Does a stack of four dielectric layers reflect at every angle up to 45°?

An infinite stack of period 1 has thicknesses d = 0.2, 0.1, 0.4 and 0.3 and permittivities ε = 10, 2, 8 and 20. Let ν be the period over the vacuum wavelength, and λ = (2πν)². Light that has angle θ in vacuum obeys −(p u′)′ = λ w u, with p = 1 and w = ε − sin²θ for TE waves, or p = 1/ε and w = 1 − sin²θ/ε for TM waves. The first gap runs from ν₁ to ν₂. Is any frequency in it for both polarizations and all θ ≤ 45°?

Bounds are rounded outwards (lower ones down, upper ones up). Percentages come from the printed numbers.

As θ grows w falls, so by min–max every edge rises, and only ν₂ at 0° and ν₁ at 45° matter. At 0° the two polarizations have the same bands, so start there with TE. The edges are the two lowest antiperiodic eigenvalues λⱼ = 1/xⱼ, and by Hadamard's theorem the period's transfer matrix has (2 + tr T)/4 = Π(1 − λxⱼ). A layer with r = d/p, m = wd and φ² = λrm multiplies (u, pu′) by [[cos φ, r sin φ/φ], [−λm sin φ/φ, cos φ]]. The running product T is a power series with exact rational coefficients, shown here cut short and rounded:

through layer | r | m | T₁₁ | T₁₂ | T₂₁ | T₂₂
1 | 0.2 | 2 | 1 − 0.2λ + 0.0066667λ² | 0.2 − 0.013333λ | −2λ + 0.13333λ² | 1 − 0.2λ + 0.0066667λ²
2 | 0.1 | 0.2 | 1 − 0.41λ + 0.022683λ² | 0.3 − 0.035667λ | −2.2λ + 0.194λ² | 1 − 0.25λ + 0.011483λ²
3 | 0.4 | 3.2 | 1 − 1.93λ + 0.61868λ² | 0.7 − 0.413λ | −5.4λ + 3.5967λ² | 1 − 1.85λ + 0.55868λ²
4 | 0.3 | 6 | 1 − 4.45λ + 4.0557λ² | 1 − 1.688λ | −11.4λ + 21.837λ² | 1 − 6.95λ + 6.0967λ²

The full, unrounded product has
(2 + tr T)/4 ≈ 1 − 2.85 λ + 2.53809 λ² − 0.903367 λ³ + 0.172071 λ⁴ − 0.0203632 λ⁵ + …

The xⱼ are the Green's operator's eigenvalues, all positive, and Newton's identities give its traces sₙ = Σ xⱼⁿ:
s₁ = Σr Σm/4 = 1×11.4/4 = 2.85
s₂ ≈ 2.85 s₁ − 2.53809 × 2 ≈ 3.04632
s₃ ≈ 2.85 s₂ − 2.53809 s₁ + 0.903367 × 3 ≈ 4.15856
s₄ ≈ 2.85 s₃ − 2.53809 s₂ + 0.903367 s₁ − 0.172071 × 4 ≈ 6.00637
s₅ ≈ 2.85 s₄ − 2.53809 s₃ + 0.903367 s₂ − 0.172071 s₁ + 0.0203632 × 5 ≈ 8.92671

Since x₁ ≤ s₁, ν₁ ≥ 0.0942 (Lyapunov, Krein). The ratio sₙ/sₙ₋₁ bounds x₁ from below, being a weighted mean of the xⱼ. Likewise the roots of (s₃ − xs₂)(s₅ − xs₄) = (s₄ − xs₃)² are Ritz values, and bound x₁ and x₂ from below. From these s₂ to s₅, x² − 2.2076x + 1.0419 ≈ 0, so x₁ ≥ 1.5238 and x₂ ≥ 0.683. Each leaves less of s₅ for the other: x₁⁵ + x₂⁵ ≤ s₅, with x₂ ≤ x₁, gives x₁ ≤ 1.5442 and x₂ ≤ 0.935. The exact traces confirm all four. Without rounding, in terms of ν = 1/(2π√x), and ending at other traces, against a true gap of about 0.049086 (uncertified, from the roots of 2 + tr T):

last trace | ν₁ | ν₂ | share of the gap proved
1 | ≥ 0.0942 | ≥ 0.133 | none
2 | [0.120, 0.154] | ≥ 0.143 | none
3 | [0.125, 0.137] | ≥ 0.146 | 18.3%
4 | [0.1272, 0.1316] | [0.152, 0.309] | 41.6%
5 | [0.12808, 0.12893] | [0.164, 0.193] | 71.4%
6 | [0.128329, 0.128411] | [0.1743, 0.1796] | 93.5%
7 | [0.1283555, 0.1283622] | [0.17691, 0.17776] | 98.9%
8 | [0.1283577, 0.1283584] | [0.17736, 0.17750] | 99.8%
9 | [0.1283579, 0.1283580] | [0.177430, 0.177452] | 99.97%

For TM at 45°:

through layer | r | m | T₁₁ | T₁₂ | T₂₁ | T₂₂
1 | 2 | 0.19 | 1 − 0.19λ + 0.0060167λ² | 2 − 0.12667λ | −0.19λ + 0.012033λ² | 1 − 0.19λ + 0.0060167λ²
2 | 0.2 | 0.075 | 1 − 0.2355λ + 0.0099527λ² | 2.2 − 0.18017λ | −0.265λ + 0.027896λ² | 1 − 0.3475λ + 0.017326λ²
3 | 3.2 | 0.375 | 1 − 1.6835λ + 0.47012λ² | 5.4 − 3.2522λ | −0.64λ + 0.35021λ² | 1 − 1.7725λ + 0.51839λ²
4 | 6 | 0.2925 | 1 − 6.401λ + 5.3002λ² | 11.4 − 20.381λ | −0.9325λ + 1.4898λ² | 1 − 4.2295λ + 3.6154λ²

The full, unrounded product has
(2 + tr T)/4 ≈ 1 − 2.657625 λ + 2.22888 λ² − 0.747620 λ³ + 0.134302 λ⁴ − 0.0150001 λ⁵ + …

s₁ = Σr Σm/4 = 11.4×0.9325/4 = 2.657625
s₂ ≈ 2.657625 s₁ − 2.22888 × 2 ≈ 2.60521
s₃ ≈ 2.657625 s₂ − 2.22888 s₁ + 0.747620 × 3 ≈ 3.24300
s₄ ≈ 2.657625 s₃ − 2.22888 s₂ + 0.747620 s₁ − 0.134302 × 4 ≈ 4.26166
s₅ ≈ 2.657625 s₄ − 2.22888 s₃ + 0.747620 s₂ − 0.134302 s₁ + 0.0150001 × 5 ≈ 5.76342

From these s₂ to s₅, x² − 2.0400x + 0.90359 ≈ 0, so x₁ ≥ 1.3898 and x₂ ≥ 0.650. Then x₁ ≤ 1.4138 and x₂ ≤ 0.897. The exact traces confirm all four. Without rounding, in terms of ν = 1/(2π√x), and ending at other traces, against a true gap of about 0.04672:

last trace | ν₁ | ν₂ | share of the gap proved
1 | ≥ 0.0976 | ≥ 0.138 | none
2 | [0.125, 0.161] | ≥ 0.148 | none
3 | [0.130, 0.143] | ≥ 0.152 | 19.3%
4 | [0.1327, 0.1380] | [0.156, 0.325] | 38.5%
5 | [0.1338, 0.1351] | [0.168, 0.198] | 70.4%
6 | [0.13420, 0.13432] | [0.1777, 0.1832] | 92.9%
7 | [0.1342392, 0.1342490] | [0.18043, 0.18129] | 98.8%
8 | [0.1342425, 0.1342434] | [0.18088, 0.18102] | 99.8%
9 | [0.1342428, 0.1342429] | [0.180950, 0.180970] | 99.97%

So ν₁ at 45° lies in [0.1342428, 0.1342429] for TM, and nine traces likewise put it in [0.13049, 0.13050] for TE, against [0.177430, 0.177452] for ν₂ at 0°. Hence 0.1342429 < ν < 0.177430 is in the gap throughout, which is 88% of the gap proved at 0°.